⁶⁰Zn in the p3/2–f5/2–p1/2 shell model with pairing and quadrupole forces, spin 4

⁶⁰Zn is modelled as two protons and two neutrons outside an inert ⁵⁶Ni core, in the finite basis of the orbits 1p3/2, 0f5/2 and 1p1/2 at ε = 0, 0.8 and 1.1 MeV. They interact only through isovector pairing of time-reversed states, with G = 0.3 MeV (so that a J = 0 pair in one orbit gains (j + ½)G), and the force −0.1 MeV·(r₁r₂/b²)² P₂(cos θ₁₂) between distinct nucleons, for oscillator orbitals of length b. Bound E, the lowest of the 109 levels with spin I = 4.

Bounds are rounded outwards (lower ones down, upper ones up). Gaps come from the printed numbers, and each set of other percentages is rounded to sum to 100%, counting any unlisted rest.

Diagonal elements of the interaction V, in MeV:
p3/2–p3/2, J = 0…3: −1.00, −0.08, 0.24, −0.08
p3/2–f5/2, J = 1…4: −0.35, 0.10, 0.20, −0.15 (T = 0) and −0.30, −0.01, 0.31, −0.08 (T = 1)
p3/2–p1/2, J = 1, 2: −0.41, −0.08 (T = 0) and 0.41, 0.08 (T = 1)
f5/2–f5/2, J = 0…5: −1.36, −0.30, −0.05, 0.19, 0.23, −0.17
f5/2–p1/2, J = 2, 3: 0.06, −0.28 (T = 0) and −0.06, 0.28 (T = 1)
p1/2–p1/2, J = 0, 1: −0.30, 0
Between J = 0 pairs in p3/2, f5/2, p1/2, V ≈ [−1.00, −0.83, −1.00; −0.83, −1.36, −1.00; −1.00, −1.00, −0.30].

Average over all determinants of protons (p3/2)², neutrons (p3/2)². Pair counts times means of the unrounded V, isospin 0 then 1, are 2.5·(−0.081) + 3.5·0.035 for p3/2–p3/2. With Σε = 0, this centroid, taken without regard to spin, is −0.08.

H is the sum over 6 pairs of V + (ε₁ + ε₂)/3, whose lowest eigenvalues, with their (J, T), are at least −2.449 (0, 1), −0.669 (1, 0), −0.561 (1, 0) and −0.371 (2, 0). So E ≥ 6·(−2.449) ≥ −14.70. By Yang's bound one pair state holds at most 4·22/(2·24) = 11/6 pairs, so filling the multiplets gives E ≥ (11/2)·(−2.449) + (1/2)·(−0.669) ≥ −13.81.

Minimizing ⟨H⟩ over two-body density matrices that obey necessary conditions gives a lower bound. Coupled to good angular momentum, the matrix has 63 entries, with ⟨I²⟩ = 20 (which fixes the spin only on average). D, Q and G require ⟨O†O⟩ ≥ 0 for O = aa, a†a† and a†a, and T1 and T2 require ⟨O†O + OO†⟩ ≥ 0 for a†a†a† and a†a†a, in blocks labelled by the rank and isospin of O. Where a row's optimum clearly violates a block not yet imposed, one is named.
conditions | blocks, largest size | E ≥ | gap | violated eigenvalue | time
D | 10, 5 | −8.17 | 217% | G(1, 0): −0.34 | 20 ms
DQ | 20, 5 | −8.17 | 217% | G(1, 0): −0.34 | 40 ms
DG | 22, 8 | −5.04 | 95% | T2(3/2, 1/2): −0.073 | 60 ms
DQG | 32, 8 | −5.04 | 95% | T2(3/2, 1/2): −0.073 | 70 ms
+T1 | 45, 22 | −5.04 | 95% | T2(3/2, 1/2): −0.073 | 0.1 s
+T2 | 60, 66 | −4.00 | 54% | – | 0.9 s
From above, diagonalization (225 states, 20 ms) gives −2.63. So −4.00 ≤ E ≤ −2.63 MeV, with the lower bound from the +T2 row, whose own certificate isn't printed. Gaps to that upper bound are shares of 2.55 MeV, the trial state's gain below the centroid.

In the trial state, the DQG certificate's squares make up its gap of 2.41 MeV (G 70%, D 30%). Of its 12 G blocks, these matter most. Listed, from unrounded values, are the lowest eigenvalue at the DQ optimum, the MeV lost if the block is dropped, its squares' value in the trial state, and the main transitions in its leading square.
block | eigenvalue | loss | value | transitions
(1, 0) | −0.34 | 0.37 | 0.41 | 48% f5/2→p3/2, 26% p3/2→f5/2, 14% f5/2→f5/2
(2, 0) | −0.32 | 0.18 | 0.65 | 28% f5/2→p1/2, 28% p1/2→f5/2, 14% p1/2→p3/2
(3, 0) | −0.31 | 0.045 | 0.61 | 47% f5/2→p1/2, 46% p1/2→f5/2
(0, 1) | −0.15 | 0.016 | 0.01 | 58% f5/2→f5/2, 27% p3/2→p3/2, 15% p1/2→p1/2

The orbits' occupations (uncertified), and the number of pairs in the fullest J = 0 isotriplet:
optimum | p3/2 | f5/2 | p1/2 | pairs
DQ | 1.24 | 2.09 | 0.68 | 3.77
DQG | 1.91 | 1.55 | 0.54 | 2.04
+T1 | 1.91 | 1.55 | 0.54 | 2.04
+T2 | 2.06 | 1.41 | 0.54 | 1.59
diagonalization | 2.02 | 1.45 | 0.53 | 0.88

With ⟨H⟩ ≤ −2.63 added, the last rung proves that the lowest state has, on average, 0.55 to 3.34 nucleons in p3/2, 0.50 to 2.98 in f5/2 and 0.00 to 1.70 in p1/2. So p3/2 holds at least 0.66 fewer than the 4 of simple filling.